Binary alloy on the fcc lattice, with V₁, V₂ and W

The infinite fcc lattice consists of the integer points (x, y, z) with x + y + z even, with metric R² = x² + y² + z². Each site has an occupation n = 0 or 1, and H = Σ V nᵢnⱼ + Σ W nᵢnⱼnₖ, counting each pair once, with couplings labelled by symmetry class. A solute atom has n = 1, and a host atom n = 0. W acts on every image of the equilateral triangle (0,0,0), (1,1,0), (1,0,1) (8 per site).

class | R² | example | pairs per site
1 | 2 | (0,0,0) to (1,1,0) | 6
2 | 4 | (0,0,0) to (2,0,0) | 3

Bound the least energy per site E₀ at each concentration θ from 0 to 1, for (V₁, V₂, W) = (8, −3, 3), (2, 1, 1), (10, 1, −2), (10, 4, 5), (5, 3, 1), (6, 3, −1), (5, 3, −1), (3, 2, −1) and (12, 7, −5).

With spatial averages θ = ⟨n⟩, P = ⟨nᵢnⱼ⟩ and T = ⟨nᵢnⱼnₖ⟩, the energy per site is E = 6V₁P₁ + 3V₂P₂ + 8WT. An inequality that holds in every state of a small cluster can be averaged over all the cluster's symmetry images. That makes it a linear constraint on these moments in any configuration, periodic or not. Below, a, b, c, … are the values on a cluster's sites, in order, and brackets give the classes of their pairs. Coexisting domains of two structures attain the chord between their points (θ, E). Kanamori's method proves a chord to be E₀ by writing E minus the chord as a sum of nonnegative terms.

For (8, −3, 3), E = 48P₁ − 9P₂ + 24T. A search of periodic cells suggests these structures, with moments (θ, P₁, P₂, T):
I: the pure host; (0, 0, 0, 0); E = 0
II: solute atoms only at (0,0,0), with periods (2,0,0), (0,2,0), (0,0,2) (4-site cell, L1₂ order); (1/4, 0, 1/4, 0); E = −9/4
III: solute atoms only where y ≡ 0 mod 2 (2-site cell, L1₀ order); (1/2, 1/6, 1/2, 0); E = 7/2
IV: host atoms only at (0,0,0), with periods (2,0,0), (0,2,0), (0,0,2) (4-site cell, L1₂ order); (3/4, 1/2, 3/4, 1/4); E = 93/4
V: the pure solute; (1, 1, 1, 1); E = 63

On the pair a (0,0,0), b (2,0,0) [in class 2], L₁ = ⟨b(1−a)⟩ = θ − P₂ ≥ 0.
Chord I–II is exact, as E + 9θ = 9L₁ + 48P₁ + 24T ≥ 0.
On the regular tetrahedron a (0,0,0), b (1,1,0), c (1,0,1), d (0,1,1) [all pairs in class 1], the integer N = a+b+c+d has ⟨N⟩ = 4θ and ⟨N²⟩ = 4θ + 12P₁, so (N−1)(N−2) ≥ 0 gives L₂ = 1 − 4θ + 6P₁ ≥ 0.
Chord II–III is exact, as E − (23θ − 8) = 9L₁ + 8L₂ + 24T ≥ 0.
On (0,0,0), (1,1,0), (1,0,1) [all pairs in class 1; abc in T], L₃ = ⟨(1−a)(1−b)(1−c)⟩ = 1 − 3θ + 3P₁ − T ≥ 0.
On the regular tetrahedron a (0,0,0), b (1,1,0), c (1,0,1), d (0,1,1), add these lines, whose means follow the arrows:
  a + b + c + d → 4θ
  −2(ab + ac + ad + bc + bd + cd) → −12P₁
  3(abc + abd + acd + bcd) → 12T
Over 2⁴ states the least sum is 0, so L₄ = θ − 3P₁ + 3T ≥ 0.
Chord III–IV is exact, as E − (79θ − 36) = 9L₁ + 36L₃ + 20L₄ ≥ 0.
On the sites of L₃, ⟨a(1−b)(1−c) + b(1−a)(1−c) + c(1−a)(1−b)⟩ = 3θ − 6P₁ + 3T, so L₅ = θ − 2P₁ + T ≥ 0.
Chord IV–V is exact, as E − (159θ − 96) = 9L₁ + 96L₃ + 120L₅ ≥ 0.

The formation energies E − 63θ are −18 (II), −28 (III) and −24 (IV). A linear program at fixed θ also bounds E₀, starting from the range that the one-site moment leaves each term alone (Fréchet's inequalities). The table gives its bound at the θ of II, III and IV as larger clusters are admitted, and the worst gap there, relative to the 37/4 by which III beats a random arrangement with the same θ, which has E = 51/4.

θ | 1/4 | 1/2 | 3/4 | gap
each term alone (Fréchet) | −9/4 | −9/2 | 93/4 | 86%
plus L on ≤ 3 sites | −9/4 | 7/2 | 93/4 | 0
plus L on ≤ 4 sites | −9/4 | 7/2 | 93/4 | 0

For (2, 1, 1), E = 12P₁ + 3P₂ + 8T. The candidates are:
I: θ = 0, E = 0
VI: solute atoms only where 3x + 5y − z ≡ 0 mod 12 (6-site cell, space group C2/m); (1/6, 0, 0, 0); E = 0
VII: solute atoms only where x − z ≡ 0 mod 3 (3-site cell, space group Immm); (1/3, 1/18, 1/9, 0); E = 1
VIII: solute atoms only where 2x + z ≡ 0, 1 mod 4 (4-site cell, chalcopyrite-like order); (1/2, 1/6, 1/3, 0); E = 3
IX: host atoms only where x − z ≡ 0 mod 3 (3-site cell, space group Immm); (2/3, 7/18, 4/9, 1/6); E = 22/3
X: host atoms only where 2x + z ≡ 0 mod 4 (4-site cell, D0₂₂ order); (3/4, 1/2, 2/3, 1/4); E = 10
XI: host atoms only where 3x + 5y − z ≡ 0 mod 12 (6-site cell, space group C2/m); (5/6, 2/3, 2/3, 1/2); E = 14
V: θ = 1, E = 23

Chord I–VI is exact, as E = 12P₁ + 3P₂ + 8T ≥ 0.
On the regular octahedron a (1,0,−1), b (1,−1,0), c (0,0,0), d (2,0,0), e (1,1,0), f (1,0,1) [ab, ac, ad, ae, bc, bd, bf, ce, cf, de, df, ef in class 1; af, be, cd in 2], N = a+b+c+d+e+f has ⟨N⟩ = 6θ and ⟨N²⟩ = 6θ + 24P₁ + 6P₂, so (N−1)(N−2) ≥ 0 gives L₆ = 1 − 6θ + 12P₁ + 3P₂ ≥ 0.
Chord VI–VII is exact, as E − (6θ − 1) = L₆ + 8T ≥ 0.
On the sites of L₆, N = a+b+c+d+e+f has ⟨N⟩ = 6θ and ⟨N²⟩ = 6θ + 24P₁ + 6P₂, so (N−2)(N−3) ≥ 0 gives L₇ = 1 − 4θ + 4P₁ + P₂ ≥ 0.
Chord VII–VIII is exact, as E − (12θ − 3) = 3L₇ + 8T ≥ 0.
On the sites of L₆, N = a+b+c+d+e+f has ⟨N⟩ = 6θ and ⟨N²⟩ = 6θ + 24P₁ + 6P₂, so (N−3)(N−4) ≥ 0 gives L₈ = 2 − 6θ + 4P₁ + P₂ ≥ 0.
Chord VIII–IX is exact, as E − (26θ − 10) = 4L₃ + 4L₄ + 3L₈ ≥ 0.
On the sites of L₆, N = a+b+c+d+e+f has ⟨N⟩ = 6θ and ⟨N²⟩ = 6θ + 24P₁ + 6P₂, so (N−4)(N−5) ≥ 0 gives L₉ = 10 − 24θ + 12P₁ + 3P₂ ≥ 0.
Chord IX–X is exact, as E − (32θ − 14) = 4L₃ + 4L₄ + L₉ ≥ 0.
Chord X–XI is exact, as E − (48θ − 26) = 16L₃ + 24L₅ + L₉ ≥ 0.
On the sites of L₁, L₁₀ = ⟨(1−a)(1−b)⟩ = 1 − 2θ + P₂ ≥ 0.
Chord XI–V is exact, as E − (54θ − 31) = 28L₃ + 36L₅ + 3L₁₀ ≥ 0.
The formation energies E − 23θ are −23/6 (VI), −20/3 (VII), −17/2 (VIII), −8 (IX), −29/4 (X) and −31/6 (XI). At θ = 3/4 the linear program's bound, with Fréchet's inequalities always kept, drops from 10 to 19/2 without L₉. No other single L matters there.

For (10, 1, −2), E = 60P₁ + 3P₂ − 16T. The candidates are:
I: θ = 0, E = 0
VI: θ = 1/6, E = 0
XII: solute atoms only where 2x + z ≡ 0 mod 4 (4-site cell, D0₂₂ order); (1/4, 0, 1/6, 0); E = 1/2
VII: θ = 1/3, E = 11/3
VIII: θ = 1/2, E = 11
IX: θ = 2/3, E = 22
XI: θ = 5/6, E = 34
V: θ = 1, E = 47

On the sites of L₃, ⟨ab(1−c) + ac(1−b) + bc(1−a)⟩ = 3P₁ − 3T, so L₁₁ = P₁ − T ≥ 0.
Chord I–VI is exact, as E = 16L₁₁ + 44P₁ + 3P₂ ≥ 0.
Chord VI–XII is exact, as E − (6θ − 1) = L₆ + 16L₁₁ + 32P₁ ≥ 0.
On the sites of L₄, add:
  −4(a + b + c + d) → −16θ
  4(ab + ac + ad + bc + bd + cd) → 24P₁
  −3(abc + abd + acd + bcd) → −12T
Over 2⁴ states the least sum is −4, so L₁₂ = 1 − 4θ + 6P₁ − 3T ≥ 0.
Chord XII–VII is exact, as E − (38θ − 9) = (8/3)L₂ + L₆ + (16/3)L₁₂ ≥ 0.
Chord VII–VIII is exact, as E − (44θ − 11) = (8/3)L₂ + 3L₇ + (16/3)L₁₂ ≥ 0.
Chord VIII–IX is exact, as E − (66θ − 22) = 16L₃ + 3L₈ ≥ 0.
Chord IX–XI is exact, as E − (72θ − 26) = 16L₃ + L₉ ≥ 0.
Chord XI–V is exact, as E − (78θ − 31) = 28L₃ + 12L₅ + 3L₁₀ ≥ 0.
The formation energies E − 47θ are −47/6 (VI), −45/4 (XII), −12 (VII), −25/2 (VIII), −28/3 (IX) and −31/6 (XI). At θ = 1/4 the linear program's bound drops from 1/2 to 0 without L₆. No other single L matters there.

For (10, 4, 5), E = 60P₁ + 12P₂ + 40T. The candidates are:
I: θ = 0, E = 0
VI: θ = 1/6, E = 0
XII: θ = 1/4, E = 2
VII: θ = 1/3, E = 14/3
VIII: θ = 1/2, E = 14
IX: θ = 2/3, E = 106/3
X: θ = 3/4, E = 48
XI: θ = 5/6, E = 68
V: θ = 1, E = 112

Chord I–VI is exact, as E = 60P₁ + 12P₂ + 40T ≥ 0.
Chord VI–XII is exact, as E − (24θ − 4) = 4L₆ + 12P₁ + 40T ≥ 0.
Chord XII–VII is exact, as E − (32θ − 6) = 2L₂ + 4L₆ + 40T ≥ 0.
Chord VII–VIII is exact, as E − (56θ − 14) = 2L₂ + 12L₇ + 40T ≥ 0.
Chord VIII–IX is exact, as E − (128θ − 50) = 26L₃ + 22L₄ + 12L₈ ≥ 0.
Chord IX–X is exact, as E − (152θ − 66) = 26L₃ + 22L₄ + 4L₉ ≥ 0.
Chord X–XI is exact, as E − (240θ − 132) = 92L₃ + 132L₅ + 4L₉ ≥ 0.
Chord XI–V is exact, as E − (264θ − 152) = 140L₃ + 180L₅ + 12L₁₀ ≥ 0.
The formation energies E − 112θ are −56/3 (VI), −26 (XII), −98/3 (VII), −42 (VIII), −118/3 (IX), −36 (X) and −76/3 (XI). At θ = 3/4 the linear program's bound drops from 48 to 46 without L₉. No other single L matters there.

For (5, 3, 1), E = 30P₁ + 9P₂ + 8T. The candidates are:
I: θ = 0, E = 0
VI: θ = 1/6, E = 0
XIII: solute atoms only where 3x + 5y − z ≡ 0, 4 mod 12 (6-site cell, space group C2/m); (1/3, 1/12, 0, 0); E = 5/2
VIII: θ = 1/2, E = 8
IX: θ = 2/3, E = 17
X: θ = 3/4, E = 23
XI: θ = 5/6, E = 30
V: θ = 1, E = 47

Chord I–VI is exact, as E = 30P₁ + 9P₂ + 8T ≥ 0.
Chord VI–XIII is exact, as E − (15θ − 5/2) = (5/2)L₆ + (3/2)P₂ + 8T ≥ 0.
On the regular octahedron a (1,0,−1), b (1,−1,0), c (0,0,0), d (2,0,0), e (1,1,0), f (1,0,1), add:
  −(a + b + c + d + e + f) → −6θ
  af + be + cd → 3P₂
  abc + abd + ace + ade + bcf + bdf + cef + def → 8T
Over 2⁶ states the least sum is −2, so L₁₃ = 2 − 6θ + 3P₂ + 8T ≥ 0.
Chord XIII–VIII is exact, as E − (33θ − 17/2) = (15/2)L₇ + (1/2)L₁₃ + 4T ≥ 0.
Chord VIII–IX is exact, as E − (54θ − 19) = L₃ + 3L₄ + 9L₈ ≥ 0.
Chord IX–X is exact, as E − (72θ − 31) = L₃ + 3L₄ + 3L₉ ≥ 0.
Chord X–XI is exact, as E − (84θ − 40) = 10L₃ + 18L₅ + 3L₉ ≥ 0.
Chord XI–V is exact, as E − (102θ − 55) = 46L₃ + 54L₅ + 9L₁₀ ≥ 0.
The formation energies E − 47θ are −47/6 (VI), −79/6 (XIII), −31/2 (VIII), −43/3 (IX), −49/4 (X) and −55/6 (XI).

For (6, 3, −1), E = 36P₁ + 9P₂ − 8T. The candidates are:
I: θ = 0, E = 0
VI: θ = 1/6, E = 0
VII: θ = 1/3, E = 3
XIV: solute atoms only where x + y − z ≡ 0 mod 4 (2-site cell, L1₁ order); (1/2, 1/4, 0, 1/8); E = 8
XV: host atoms only where 3x + 5y − z ≡ 0, 4 mod 12 (6-site cell, space group C2/m); (2/3, 5/12, 1/3, 1/4); E = 16
XI: θ = 5/6, E = 26
V: θ = 1, E = 37

Chord I–VI is exact, as E = 8L₁₁ + 28P₁ + 9P₂ ≥ 0.
On the sites of L₁₃, add:
  −(a + b + c + d + e + f) → −6θ
  ab + ac + ad + ae + bc + bd + bf + ce + cf + de + df + ef → 12P₁
  af + be + cd → 3P₂
  −(abc + abd + ace + ade + bcf + bdf + cef + def) → −8T
Over 2⁶ states the least sum is −1, so L₁₄ = 1 − 6θ + 12P₁ + 3P₂ − 8T ≥ 0.
Chord VI–VII is exact, as E − (18θ − 3) = 2L₆ + L₁₄ ≥ 0.
Chord VII–XIV is exact, as E − (30θ − 7) = 6L₇ + L₁₄ ≥ 0.
On a (1,−1,0), b (0,0,0), c (2,0,0), d (1,1,0), e (1,0,1), add:
  −e − 2(a + b + c + d) → −9θ
  ab + ac + ae + bd + be + cd + ce + de → 8P₁
  ad + bc → 2P₂
  −(abe + ace + bde + cde) → −4T
Over 2⁵ states the least sum is −3, so L₁₅ = 3 − 9θ + 8P₁ + 2P₂ − 4T ≥ 0.
Chord XIV–XV is exact, as E − (48θ − 16) = 5L₈ + 2L₁₅ ≥ 0.
Chord XV–XI is exact, as E − (60θ − 24) = 8L₃ + L₉ + 6L₁₀ ≥ 0.
Chord XI–V is exact, as E − (66θ − 29) = 20L₃ + 12L₅ + 9L₁₀ ≥ 0.
The formation energies E − 37θ are −37/6 (VI), −28/3 (VII), −21/2 (XIV), −26/3 (XV) and −29/6 (XI).

For (5, 3, −1), E = 30P₁ + 9P₂ − 8T. The candidates are:
I: θ = 0, E = 0
VI: θ = 1/6, E = 0
XIII: θ = 1/3, E = 5/2
XIV: θ = 1/2, E = 13/2
XV: θ = 2/3, E = 27/2
XI: θ = 5/6, E = 22
V: θ = 1, E = 31

Chord I–VI is exact, as E = 8L₁₁ + 22P₁ + 9P₂ ≥ 0.
Chord VI–XIII is exact, as E − (15θ − 5/2) = (3/2)L₆ + L₁₄ + (3/2)P₂ ≥ 0.
Chord XIII–XIV is exact, as E − (24θ − 11/2) = 3L₇ + (1/2)L₁₃ + (3/2)L₁₄ ≥ 0.
Chord XIV–XV is exact, as E − (42θ − 29/2) = (7/2)L₈ + (3/2)L₁₀ + 2L₁₅ ≥ 0.
Chord XV–XI is exact, as E − (51θ − 41/2) = 8L₃ + (1/2)L₉ + (15/2)L₁₀ ≥ 0.
Chord XI–V is exact, as E − (54θ − 23) = 14L₃ + 6L₅ + 9L₁₀ ≥ 0.
The formation energies E − 31θ are −31/6 (VI), −47/6 (XIII), −9 (XIV), −43/6 (XV) and −23/6 (XI).

For (3, 2, −1), E = 18P₁ + 6P₂ − 8T. The candidates are:
I: θ = 0, E = 0
VI: θ = 1/6, E = 0
XIII: θ = 1/3, E = 3/2
XIV: θ = 1/2, E = 7/2
XV: θ = 2/3, E = 15/2
V: θ = 1, E = 16

Chord I–VI is exact, as E = 8L₁₁ + 10P₁ + 6P₂ ≥ 0.
Chord VI–XIII is exact, as E − (9θ − 3/2) = (1/2)L₆ + L₁₄ + (3/2)P₂ ≥ 0.
Chord XIII–XIV is exact, as E − (12θ − 5/2) = (1/2)L₁₃ + (3/2)L₁₄ ≥ 0.
Chord XIV–XV is exact, as E − (24θ − 17/2) = (1/2)L₈ + (3/2)L₁₀ + 2L₁₅ ≥ 0.
Chord XV–V is exact, as E − ((51/2)θ − 19/2) = 2L₃ + 3L₁₀ + (3/2)L₁₅ ≥ 0.
The formation energies E − 16θ are −8/3 (VI), −23/6 (XIII), −9/2 (XIV) and −19/6 (XV).

For (12, 7, −5), E = 72P₁ + 21P₂ − 40T. The candidates are:
I: θ = 0, E = 0
VI: θ = 1/6, E = 0
XIII: θ = 1/3, E = 6
XIV: θ = 1/2, E = 13
V: θ = 1, E = 53

Chord I–VI is exact, as E = 40L₁₁ + 32P₁ + 21P₂ ≥ 0.
Chord VI–XIII is exact, as E − (36θ − 6) = L₆ + 5L₁₄ + 3P₂ ≥ 0.
Chord XIII–XIV is exact, as E − (42θ − 8) = L₁₃ + 6L₁₄ ≥ 0.
On the tetrahedron a (0,0,0), b (2,0,0), c (1,1,0), d (1,0,1) [cd in 1; ab in 2; acd, bcd in T], L₁₆ = ⟨abc(1−d) + ab(1−c) + cd(1−a)(1−b)⟩ = P₁ + P₂ − 2T ≥ 0.
Chord XIV–V is exact, as E − (80θ − 27) = L₁₀ + (26/3)L₁₅ + (8/3)L₁₆ ≥ 0.
The formation energies E − 53θ are −53/6 (VI), −35/3 (XIII) and −27/2 (XIV).

The searches whose results were kept took 0.3 s, with candidate clusters and inequalities already listed.